Free energy of the spin-½ Ising antiferromagnet in a tilted field on the deltoidal trihexagonal lattice with two types of bond at T = 3

The infinite deltoidal trihexagonal lattice has sites A to F in each cell (x,y). With a bare letter meaning cell 0, the bonds of type 1 are the translates of A–B, A–C, A–F(0,−1), B–D(−1,0), C–D and D–F; those of type 2 are the translates of B–E, B–E(0,−1), C–E, C–E(1,−1), E–F and E–F(−1,0). Each site has Pauli matrices X, Y, Z, and H is the sum of ZᵢZⱼ over bonds of type 1, (1/2) ZᵢZⱼ over bonds of type 2 and −Xᵢ − Zᵢ over sites. Bound f = −T ln tr e^(−H/T) per site.

Bounds are rounded outwards (lower ones down, upper ones up). Gaps and their scale Δ come from the printed numbers, and Δ is rounded up.

Cover the lattice with copies of a tile of N sites. The product of their Gibbs states gives Nf ≤ −T ln tr e^(−H_tile/T) + ⟨cut bonds⟩ (Gibbs–Bogoliubov). For a lower bound, put bonds related by H's symmetries in one class, and divide each coupling in the tile by the share of its class that the tiles keep. H is then the mean of that tiling's symmetric images, and as f is concave in H, Nf is at least the scaled tile's free energy.

The tile 1 = A, 2 = B, 3 = C, 4 = D, 5 = E, 6 = F has the trace e^(2.69) + e^(2.50) + e^(2.08) + e^(1.99) + e^(1.92) + … ≈ 136.34, and the cut bonds add 0.1249, so f ≤ −2.4367. Scaling 1–2, 1–3, 3–4, 4–6 by 3/2 and 2–5, 3–5, 5–6 by 2 makes the trace e^(3.41) + e^(3.38) + e^(2.44) + e^(2.40) + e^(2.16) + … ≈ 191.7133, so f ≥ −2.6281.

Now order the sites by y, then x, then letter. Give each a shield, a few earlier sites, and let h be its bonds to earlier sites plus its field. By strong subadditivity, f is at least the mean over sites of ⟨h⟩ − T[S(site and shield) − S(shield)]. Each term alone is at least −T ln λmax(R), where R is e^(−h/T) traced over the site.
A has the earlier neighbour F(0,−1), and R has eigenvalues 2.112, 2.582. Its shield then grows by D(−1,0), E(1,−1).
B has the earlier neighbours A, D(−1,0), E(0,−1), and R has eigenvalues 2.141 (×3), 2.372 (×3), 2.861, 3.662.
C has the earlier neighbours A, E(1,−1), and R has eigenvalues 2.141 (×2), 2.372, 2.861. Its shield then grows by F(−1,0).
D has the earlier neighbour C, and R has eigenvalues 2.112, 2.582. Its shield then grows by E(1,−1), F(1,−1).
E has the earlier neighbours C, B, F(−1,0), and R has eigenvalues 2.141 (×4), 2.372 (×3), 2.861.
F has the earlier neighbours E, D, and R has eigenvalues 2.141 (×2), 2.372, 2.861. Its shield then grows by E(2,−1).
So −(1/2) ln(2.582 × 3.662 × 2.861 × 2.582 × 2.861 × 2.861) gives f ≥ −3.18. The Markov entropy decomposition instead minimizes that mean over density matrices that agree wherever their images under H's symmetries overlap, with shields grown to k sites. Its gap to the best tiling's f ≤ −2.4367 is given relative to Δ = 0.448, the most that the best lower bound lets f lie below −T ln 2.
k | unknown averages | f ≥ | gap/Δ | time
1 | 153 | −2.6347 | 44% | 0.5 s
2 | 172 | −2.5525 | 26% | 0.4 s
3 | 476 | −2.5267 | 20% | 1 s

These are some uncertified averages in the density matrices that attain those bounds.
average | k = 1 | k = 2 | k = 3
⟨ZZ⟩ on A, B | −0.391 | −0.331 | −0.296
⟨ZZ⟩ on B, E | −0.389 | −0.274 | −0.208
⟨X⟩ on A | 0.259 | 0.285 | 0.286
⟨Z⟩ on A | 0.124 | 0.126 | 0.132
⟨X⟩ on B | 0.271 | 0.281 | 0.290
⟨Z⟩ on B | 0.125 | 0.130 | 0.137
⟨X⟩ on E | 0.260 | 0.290 | 0.295
⟨Z⟩ on E | 0.125 | 0.142 | 0.147
⟨ZZ⟩ on A, D(−1,0) | 0.931 | 0.311 | 0.173

With translations as the only lattice symmetry, k = 2 gives −2.6107. For comparison, the high-temperature series −T ln 2 − (13/8)T⁻¹ + (3/2)T⁻² − (511/192)T⁻³ is no bound. It is set beside the bounds on f here.
T | k = 2 ≥ | tiles ≤ | series
12 | −8.451 | −8.424 | −8.444
6 | −4.413 | −4.358 | −4.400
3 | −2.553 | −2.436 | −2.553
3/2 | −1.858 | −1.634 | −2.245
3/4 | −1.707 | −1.383 | −6.329